Two-dimensional NO¹⁴⁺ at a bond length of 1.5, odd in x: a lower bound from the local energy, built term by term

An electron moves in the xz plane around two fixed nuclei on the z axis: A, of charge 8, at z = −0.75, and B, of charge 7, at z = 0.75. Its distances are a from A and b from B. E is the lowest level that is odd in x. In atomic units, without the constant Coulomb energy between A and B,
  H = −∇²/2 + V, with V = −8/a − 7/b.
A large variational calculation gives E ≈ −18.8885 (computed), and the continuum for this symmetry starts at 0. The task is to prove a lower bound without a basis set.

The configurations are |a − b| ≤ 1.5 ≤ a + b. Let c = (a² + b² − 2.25)/(2ab), the cosine of the angle between the directions to A and B. The lowest state is unique and has no nodes beyond those that its symmetry forces, so it is χ times a function of a and b, where χ = x. As ∇²χ = 0, ∇²(χf) = χΔf, where Δf = ∇²f + 2∇χ·∇f/χ. Then
  |∇a|² = 1, |∇b|² = 1, ∇a·∇b = c, Δa = 3/a, Δb = 3/b.

The local energy of φ = χ exp(−S) is
  W = Hφ/φ = V + ΔS/2 − |∇S|²/2.
For any state ψ of this form, integration by parts gives ⟨ψ|H − W|ψ⟩ = ∫|∇ψ − ψ∇φ/φ|²/2 ≥ 0, so E ≥ inf W (Barta's inequality). Here S must be finite inside the region. It may have cusps, but no kink across a line, which would add a delta function to W. W is concave in the coefficients of S, so optimizing them is a convex problem with one constraint for each configuration, and only a few constraints are active. Adding a multiple of f to S changes W at the rate Δf/2 − ∇S·∇f. It can raise the best bound by at most its coefficient times the sum of these rates, weighted by the active constraints' Lagrange multipliers. Limits are for ε → 0⁺. Where W diverges, the constraint is that its leading coefficient is not negative, and the rates are those of that coefficient. The rates use the printed coefficients. Multipliers and optimized values are only computed. The multipliers add up to 1, apart from those where W diverges, and negligible ones are left out. “Proved” means that W ≥ the bound, with its denominators cleared, was verified rigorously for all configurations by Bernstein subdivision. Proved bounds are rounded down, and the gaps and their percentages come from the bounds and E as printed.

Start with S = αa + βb, for which
  W = (3α − 16)/(2a) + (3β − 14)/(2b) − α²/2 − β²/2 − αβc.
With β = 4.7 and α = 5.4, E ≥ −52 is proved, which leaves a gap of 33 to the computed E.
At the optimum, the active constraints are:
  (1) a = 0.5, b = 2 (on the axis, on the side of A): W = −α²/2 − αβ − β²/2 + 3α + 3β/4 − 39/2, multiplier 1
  (2) a = 1.5 + ε, b = ε (at B): εW → 3β/2 − 7, multiplier 6.2
  (3) a = ε, b = 1.5 + ε (at A): εW → 3α/2 − 8, multiplier 4.7
Constraint (1) lies on a = b − 1.5, where
  W = (3β − 14)/(2b) − (α + β)²/2 + (3α − 16)/(2b − 3).

Each new term comes from a scan of simple ones, with constants sized from the variational wave function. Every candidate in turn is added, with all the coefficients roughly optimized, and one is picked by how much of the gap it closes, with a penalty for a long Δf. The other candidates shown are sampled afterwards, favouring those that gain, but leaving out any that beat it or nearly tie. Pairs of the candidates shown are tried too, though some may be skipped. A pair is kept only if it looks clearly better than those tried that include the term picked and have no tiny coefficient. The search also tries dropping a term that it added earlier, or changing any constant in it. These tries are reported only when they are adopted.

Round 1. About 50 candidates are tried for a term γf, including these:
  f = a/(a + b), Δf = 3/(a(a + b)) − (5 + 2c)/(a + b)² − 3a/(b(a + b)²) + 4a(1 + c)/(a + b)³.
  f = ln(4.5 − a + b), Δf = −3/(a(4.5 − a + b)) + 3/(b(4.5 − a + b)) + 2(c − 1)/(4.5 − a + b)².
  f = ln(1 + a² + b²), Δf = (25 + 8a² + 8b²)/(1 + a² + b²)².
  f = ab/(a + b), Δf = −3(3ab − 2a⁴ − 2a³b − 2ab³ − 2b⁴)/(2ab(a + b)³).
  f = ln(2.5 + a − b), Δf = 3/(a(2.5 + a − b)) − 3/(b(2.5 + a − b)) + 2(c − 1)/(2.5 + a − b)².
With all the coefficients optimized again:
  f | rates at (1), (2), (3) | weighted sum | best γ | bound
  a/(a + b) | −1.7, −1, 1 | −3.2 | no gain (meaning under about 1% of what is left to gain)
  ln(4.5 − a + b) | −0.38, 0.5, −0.25 | 1.5 | 29 | −19.6
  ln(1 + a² + b²) | −8.5, 0, 0 | −8.5 | no gain
  ab/(a + b) | −5.1, 1.5, 1.5 | 11 | 5.9 | −21.5
  ln(2.5 + a − b) | 2.3, −0.38, 1.5 | 7.0 | 6.8 | −22.8
Keep ln(4.5 − a + b), so that S = αa + βb + γ ln(4.5 − a + b).
With γ = 29.4, β = −4.78 and α = 10.4, E ≥ −19.61 is proved, which leaves a gap of 0.72.
At the optimum, the active constraints are:
  (1) a = 0.275, b = 1.515 (on the side of A): multiplier 0.93
  (2) a = 1.55, b = 0.24 (on the side of B): multiplier 0.07

Round 2. About 45 candidates are tried for a term δf, including these:
  f = 1/(a² + b²), Δf = −18/(a² + b²)³.
  f = a/(a + b).
  f = ln(0.5 + (a − b)²), Δf = 6(a − b)/(a(0.5 + (a − b)²)) − 6(a − b)/(b(0.5 + (a − b)²)) + 4(1 − c)/(0.5 + (a − b)²) + 8(a − b)²(c − 1)/(0.5 + (a − b)²)².
  f = (a − b)⁵, Δf = 15(a − b)⁴/a − 15(a − b)⁴/b + 40(1 − c)(a − b)³.
With all the coefficients optimized again:
  f | rates at (1), (2) | weighted sum | best δ | bound
  1/(a² + b²) | 0.44, 1.0 | 0.48 | 0.27 | −19.47
  a/(a + b) | −0.18, −0.53 | −0.20 | −0.12 | −19.58
  ln(0.5 + (a − b)²) | −0.72, −3.8 | −0.94 | −0.61 | −19.07
  (a − b)⁵ | −30, −11 | −29 | −0.011 | −19.32
Keep ln(0.5 + (a − b)²), so that S = αa + βb + γ ln(4.5 − a + b) + δ ln(0.5 + (a − b)²).
With δ = −0.6, γ = 19.7, β = −2.48 and α = 8.02, E ≥ −19.079 is proved, which leaves a gap of 0.19.
At the optimum, the active constraints are:
  (1) a = 0.254, b = 1.542 (on the side of A): multiplier 0.815
  (2) a = 0.65, b = 1.15 (on the side of A): multiplier 0.18
  (3) a = 1.62, b = 0.19 (on the side of B): multiplier 0.005

Round 3. About 40 candidates are tried for a term ηf, including these:
  f = ln(a + b), Δf = 3/(a(a + b)) + 3/(b(a + b)) − 2(1 + c)/(a + b)².
  f = (a − b)⁶, Δf = 18(a − b)⁵/a − 18(a − b)⁵/b + 60(1 − c)(a − b)⁴.
  f = ln(1 + b²), Δf = 8/(1 + b²) − 4b²/(1 + b²)².
  f = a²/(0.05 + a²), Δf = 160/(1 + 20a²)³.
  f = (a − b)⁵.
  f = ln(10 + a² + b²), Δf = (169 + 8a² + 8b²)/(10 + a² + b²)².
With all the coefficients optimized again:
  f | rates at (1), (2), (3) | weighted sum | best η | bound
  ln(a + b) | −0.40, −0.24, −0.74 | −0.37 | −0.30 | −18.972
  (a − b)⁶ | 40, 3.4, −160 | 32 | 0.00076 | −19.051
  ln(1 + b²) | −0.62, 2.2, 1.9 | −0.10 | −0.68 | −19.038
  a²/(0.05 + a²) | −3.8, −1.3, −0.090 | −3.3 | −0.014 | −19.038
  (a − b)⁵ | −18, −4.8, −100 | −16 | −0.0018 | −19.048
  ln(10 + a² + b²) | 0.013, 0.34, −0.59 | 0.069 | 1.3 | −18.989
Keep ln(a + b), so that S = αa + βb + γ ln(4.5 − a + b) + δ ln(0.5 + (a − b)²) + η ln(a + b).
With η = −0.3, δ = −0.6, γ = 19.5, β = −2.257 and α = 8.142, E ≥ −18.977 is proved, which leaves a gap of 0.089.
At the optimum, the active constraints are:
  (1) a = 0.328, b = 1.615 (on the side of A): multiplier 0.783
  (2) a = 0.5, b = 1 (between A and B, on the side of A): multiplier 0.12
  (3) a = 0.105, b = 1.395 (between A and B, on the side of A): multiplier 0.09
  (4) a = 1.69, b = 0.26 (on the side of B): multiplier 0.007
Constraint (2) lies on a = 0.75 + 0.5ℓ, b = 0.75 − 0.5ℓ for some ℓ, where
  W = 4δ/(0.5 + ℓ²) + 12δℓ/((0.5 + ℓ²)(3 + 2ℓ)) − 12δℓ/((0.5 + ℓ²)(3 − 2ℓ)) − 8δℓ²/(0.5 + ℓ²)² + 2(3α + 2η − 16)/(3 + 2ℓ) − 12γ/((3 + 2ℓ)(9 − 2ℓ)) + 2(3β + 2η − 14)/(3 − 2ℓ) + 12γ/((3 − 2ℓ)(9 − 2ℓ)) − 8γ/(9 − 2ℓ)² − (α − β + 4δℓ/(0.5 + ℓ²) − 4γ/(9 − 2ℓ))²/2.

Round 4. About 30 candidates are tried for a term ζf, including these:
  f = ln(3 + a² + b²), Δf = (57 + 8a² + 8b²)/(3 + a² + b²)².
  f = (a − b)⁶.
  f = ln(1 + a² + b²).
  f = (a − b)⁵.
  f = ab/(2 + ab), Δf = −(18 − 32a² − 9ab − 32b²)/(2ab(2 + ab)³).
  f = a²/(0.1 + a), Δf = 8/(0.1 + a) − 7a/(0.1 + a)² + 2a²/(0.1 + a)³.
With all the coefficients optimized again:
  f | rates at (1), (2), (3), (4) | weighted sum | best ζ | bound
  ln(3 + a² + b²) | −0.882, 2.84, 4.13, −1.89 | 0.0087 | no gain
  (a − b)⁶ | 29, 5.0, 100, −120 | 31 | 0.00078 | −18.950
  ln(1 + a² + b²) | −1.52, 5.32, 6.77, −3.01 | 0.036 | no gain
  (a − b)⁵ | −13, −7.2, −44, −71 | −16 | −0.0018 | −18.947
  ab/(2 + ab) | −0.86, 0.18, 5.1, −0.32 | −0.20 | −0.046 | −18.971
  a²/(0.1 + a) | −0.693, −1.12, 8.17, −3.60 | 0.033 | no gain
Keep (a − b)⁵, so that S = αa + βb + γ ln(4.5 − a + b) + δ ln(0.5 + (a − b)²) + η ln(a + b) + ζ(a − b)⁵.
With ζ = −0.0018, η = −0.3, δ = −0.56, γ = 20.3, β = −2.472 and α = 8.352, E ≥ −18.949 is proved, which leaves a gap of 0.061.
The search went further, but those steps are left out, as each gained little or was not proved.

In all, S = 8.352a − 2.472b + 20.3 ln(4.5 − a + b) − 0.56 ln(0.5 + (a − b)²) − 0.3 ln(a + b) − 0.0018(a − b)⁵
gives E ≥ −18.949. The gap is 0.18% of the first one, and 0.32% of the binding energy. Optimized, all the terms give −18.947, and leaving out one that was added earlier would give:
  without ln(4.5 − a + b): −22.1
  without ln(0.5 + (a − b)²): −19.22
  without ln(a + b): −19.048